Ground-state bootstrap of two coupled Kerr oscillators with one-photon driving

Bosonic modes a and b have, with no cut-off on the number of quanta,
  H = a†²a² − 4a†a + 2(a† + a) + b†²b² − 4b†b + 2(b† + b) + 0.5(a†²b + b†a²).
Bound its lowest eigenvalue E₀ on both sides.

Bounds, including derived ones, are rounded outwards (lower ones down, upper ones up). Widths and growth factors come from the printed numbers.

Means are taken in a ground state, averaged over complex conjugation, so they are real. The equations of motion are
  [a, H] = 2a†a² + a†b − 4a + 2
  [b, H] = 2b†b² + 0.5a² − 4b + 2
Stationarity, ⟨[O, H]⟩ = 0, gives
  O = a: 2⟨a†a²⟩ + ⟨b†a⟩ − 4⟨a⟩ + 2 = 0
  O = b: 2⟨b†b²⟩ + 0.5⟨a²⟩ − 4⟨b⟩ + 2 = 0
  O = a²: 4⟨a†a³⟩ + 2⟨a†ab⟩ − 6⟨a²⟩ + 4⟨a⟩ + ⟨b⟩ = 0
  O = a†b: −2⟨a†b†a²⟩ + 2⟨b†²ab⟩ + 0.5⟨a†a²⟩ − ⟨b†ab⟩ + 2⟨a⟩ − 2⟨b⟩ = 0
  O = ab: 2⟨a†a²b⟩ + 2⟨b†ab²⟩ + 0.5⟨a³⟩ + ⟨b†²a⟩ − 8⟨ab⟩ + 2⟨a⟩ + 2⟨b⟩ = 0
No operator lowers the ground energy, so ⟨O†[H, O]⟩ ≥ 0:
  O = a: −2⟨a†²a²⟩ − ⟨b†a²⟩ + 4⟨a†a⟩ − 2⟨a⟩ ≥ 0
  O = a†: 2⟨a†²a²⟩ + ⟨b†a²⟩ + 2⟨a⟩ − 4 ≥ 0
  O = b: −2⟨b†²b²⟩ − 0.5⟨b†a²⟩ + 4⟨b†b⟩ − 2⟨b⟩ ≥ 0
  O = b†: 2⟨b†²b²⟩ + 0.5⟨b†a²⟩ + 2⟨b⟩ − 4 ≥ 0
  O = a†a: −2⟨b†a²⟩ − 2⟨a⟩ ≥ 0
  O = a†b: 2⟨a†²b†a²b⟩ − 2⟨a†b†²ab²⟩ − 0.5⟨a†b†a³⟩ + ⟨b†²a²b⟩ + 4⟨a†b†ab⟩ − 2⟨b†²b²⟩ − 0.5⟨b†a²⟩ − 2⟨a†ab⟩ + 2⟨b†ab⟩ − 2⟨b⟩ ≥ 0

For a short certificate, H equals −29 + v†Gv, where the positive pivots of G's Gaussian elimination show that it is a sum of squares:
  v = (b†b, a†b, a†a, b, a, b†, a†, 1), G = [1, 0, −0.1105, −0.385, 0.195, 0.385, −0.133, −2.94; 0, 0.221, 0, −0.062, 0.5, 0, 0.247, 0.489; −0.1105, 0, 1, −0.038, −0.758, −0.209, 0.758, −3.84; −0.385, −0.062, −0.038, 0.399, −0.287, 0, −0.12, 1.63; 0.195, 0.5, −0.758, −0.287, 1.814, 0.12, 0, 3.48; 0.385, 0, −0.209, 0, 0.12, 0.26, −0.202, −0.262; −0.133, 0.247, 0.758, −0.12, 0, −0.202, 0.866, −2.238; −2.94, 0.489, −3.84, 1.63, 3.48, −0.262, −2.238, 27.874], pivots ≈ 1.0, 0.22, 0.99, 0.23, 0.019, 0.0037, 0.0047, 0.15
So E₀ ≥ −29.

By themselves, squares O†O with O above degree 2 add nothing, since their leading terms can't cancel. They count in the rows that impose both ⟨O†O⟩ ≥ 0 and ⟨O†[H, O]⟩ ≥ 0. The table has the least and greatest ⟨H⟩ that the constraints allow, for all O up to a degree, from exactly checked semidefinite duals. The width between them is relative to 2.49, the best upper bound's gain over the best coherent state, whose energy is about −25.237.

constraints | free moments | lower | upper | width | seconds
squares only | 37 | −27.7319 | none | — | 0.05
both, degree 2 | 55 | −27.7317 | −10.36 | 7.0 | 0.2
both, degree 3 | 126 | −27.725036 | −14.48 | 5.3 | 2
both, degree 4 | 236 | −27.72499942 | −27.713 | 0.0048 | 31

A trial state with 30 oscillator states a mode gives E₀ ≤ −27.72499939. With constraints left out at degree 3, each bound's distance from the opposite end of the best interval, [−27.72499942, −27.72499939], grows by the factor in brackets:

restriction | lower | upper
O above degree 2 only annihilates | −27.7283 (×90) | −10.84 (×1.3)
O above degree 2 has at most one creation operator | −27.7265 (×41) | −11.80 (×1.2)
no O above degree 2 mixes modes | −27.7262 (×33) | −13.50 (×1.1)
⟨O†[H, O]⟩ ≥ 0 only to degree 2, stationarity kept | −27.72539 (×11) | −12.21 (×1.2)
⟨O†O⟩ only to degree 2 | −27.7286 (×98) | −13.89 (×1.0)

With ⟨H⟩ at most the trial state's energy, the constraints bound other means, beside uncertified values.

mean of | certified at degree 3 | an optimum with squares only
a†a | [3.67998, 3.68005] | 3.68
b†b | [3.37099, 3.37107] | 3.37
a†²a² | [11.69342, 11.69382] | 11.69
a† + a | [−3.74781, −3.74773] | −3.75
a†² + a² | [6.28223, 6.28242] | 6.28
a†b + b†a | [6.75018, 6.75038] | 6.75
a†b† + ab | [6.09882, 6.09902] | 6.08
a†b†ab | [12.02673, 12.02711] | 12.03

The best coherent state, rounded to a = −1.8 and b = −1.7, gives E₀ ≤ −25.178. The ratio ⟨a†²a²⟩/⟨a†a⟩² is in [0.8634, 0.8636], so the number distribution is narrower than Poisson's. The variance of a + a† is in [0.5961, 0.5971], below the vacuum's 1. The covariance of a†a and b†b is negative, in [−0.37898, −0.37806].